Thermal magnetization of the spin-½ anisotropic XY ferromagnet in a field on the kagome lattice at T = 8

The infinite kagome lattice has sites A, B and C in each cell (x,y). The bonds are A–B, A–B(−1,0), A–C, A–C(0,−1), B–C, B–C(1,−1) and their translates, where a bare letter means cell 0. Each site has Pauli matrices X, Y, Z, and H is the sum of −2 XᵢXⱼ − YᵢYⱼ over bonds and −2 Zᵢ over sites. Bound ⟨Z₁⟩, where spin 1 is on A, in any equilibrium state at temperature T = 8 that has all of H's symmetries.

Bounds are rounded outwards (lower ones down, upper ones up), unless marked "about". Gaps come from the printed numbers.

In equilibrium no local operator a can lower the free energy, which gives the energy–entropy balance ⟨a†[H,a]⟩/T ≥ ⟨a†a⟩ ln(⟨a†a⟩/⟨aa†⟩). The right side is convex, and so at least its tangent (1 + t)⟨a†a⟩ − c⟨aa†⟩ whenever c ≥ eᵗ.

Number the nearby sites 2 = B, 3 = B(−1,0), 4 = C, 5 = C(0,−1), 6 = A(1,0), 7 = C(1,−1). Then [H, X₁] = 2iZ₁Y₂ + 2iZ₁Y₃ + 2iZ₁Y₄ + 2iZ₁Y₅ − 4iY₁ and [H, Z₁] = 4iY₁X₂ − 2iX₁Y₂ + 4iY₁X₃ − 2iX₁Y₃ + 4iY₁X₄ − 2iX₁Y₄ + 4iY₁X₅ − 2iX₁Y₅, and so on. Symmetry, with complex conjugation, reduces the averages needed below to m₁ = ⟨Z₁⟩, m₂ = ⟨X₁X₂⟩, m₃ = ⟨Y₁Y₂⟩, m₄ = ⟨Z₁Z₂⟩, m₅ = ⟨Z₁Y₂Y₃⟩, m₆ = ⟨Y₁Y₂Z₄⟩, m₇ = ⟨Z₁Y₂Y₅⟩, m₈ = ⟨Z₁X₂X₃⟩, m₉ = ⟨X₁X₂Z₄⟩ and m₁₀ = ⟨Z₁X₂X₅⟩. Each inequality is scaled to whole numbers.

For a lower bound:
a = X₂ + iY₂ has ⟨a†a⟩ = 2 − 2m₁, ⟨aa†⟩ = 2 + 2m₁ and ⟨a†[H,a]⟩ = −8 + 8m₁ + 16m₂ + 8m₃, and with t = 1/2, c = 5/3 gives −2 + 22m₁ + 6m₂ + 3m₃ ≥ 0.
The positive operator (1 − X₁X₃)(1 − Y₁Y₃) gives 1 − m₂ − m₃ − m₄ ≥ 0.
The positive operator (1 + Z₂Z₄)(1 + Z₁Z₄) gives 1 + 3m₄ ≥ 0.
Added with weights 1, 3, 1, these make 2 + 22m₁ + 3m₂ ≥ 0. As no m exceeds 1 in size, m₁ ≥ −5/22, about −0.227.

For an upper bound:
a = X₂ − iY₂ + X₁ − iY₁ has ⟨a†a⟩ = 4 + 4m₁ + 2m₂ + 2m₃, ⟨aa†⟩ = 4 − 4m₁ + 2m₂ + 2m₃ and ⟨a†[H,a]⟩ = 16 + 4m₁ + 40m₂ + 24m₃ − 12m₄ − 4m₅ − 4m₆ − 4m₇ − 8m₈ − 8m₉ − 8m₁₀, and with t = 1/2, c = 5/3 gives 16 − 73m₁ + 32m₂ + 20m₃ − 9m₄ − 3m₅ − 3m₆ − 3m₇ − 6m₈ − 6m₉ − 6m₁₀ ≥ 0.
a = X₂ − iY₂ − X₁ + iY₁ has ⟨a†a⟩ = 4 + 4m₁ − 2m₂ − 2m₃, ⟨aa†⟩ = 4 − 4m₁ − 2m₂ − 2m₃ and ⟨a†[H,a]⟩ = 16 + 28m₁ + 24m₂ + 8m₃ + 12m₄ + 4m₅ + 4m₆ + 4m₇ + 8m₈ + 8m₉ + 8m₁₀, and with t = 3/2, c = 9/2 gives 20 − 49m₁ − 2m₂ − 6m₃ + 3m₄ + m₅ + m₆ + m₇ + 2m₈ + 2m₉ + 2m₁₀ ≥ 0.
Added with weights 1, 3, these make 76 − 220m₁ + 26m₂ + 2m₃ ≥ 0. As no m exceeds 1 in size, m₁ ≤ 26/55, about 0.473.

Imposing this for every a on k connected sites, at 12 equally spaced t up to ±1.375, with stationarity and positive density matrices on k + 1 sites, is a semidefinite program. Gaps are relative to the last interval's midpoint, 0.206.
k | shapes of k sites | unknown averages | m₁ ≥ | m₁ ≤ | gap | time
1 | 1 | 4 | −0.210 | 0.476 | 333% | 0.09 s
2 | 1 | 23 | 0.039 | 0.360 | 156% | 0.2 s
3 | 3 | 139 | 0.092 | 0.320 | 111% | 6 s

At k = 3, the range is [−0.983, 0.974] without the balance inequalities, [0.050, 0.509] with only the negative t, [0.088, 0.320] with only the positive t, and [0.085, 0.326] with four t up to ±1.125. Leaving out stationarity gives [0.088, 0.323]. At other temperatures, with the t spaced to suit, it is [0.054, 0.070] at T = 32, [0.089, 0.151] at T = 16, [0.027, 0.518] at T = 4 and [0.0002, 0.642] at T = 2.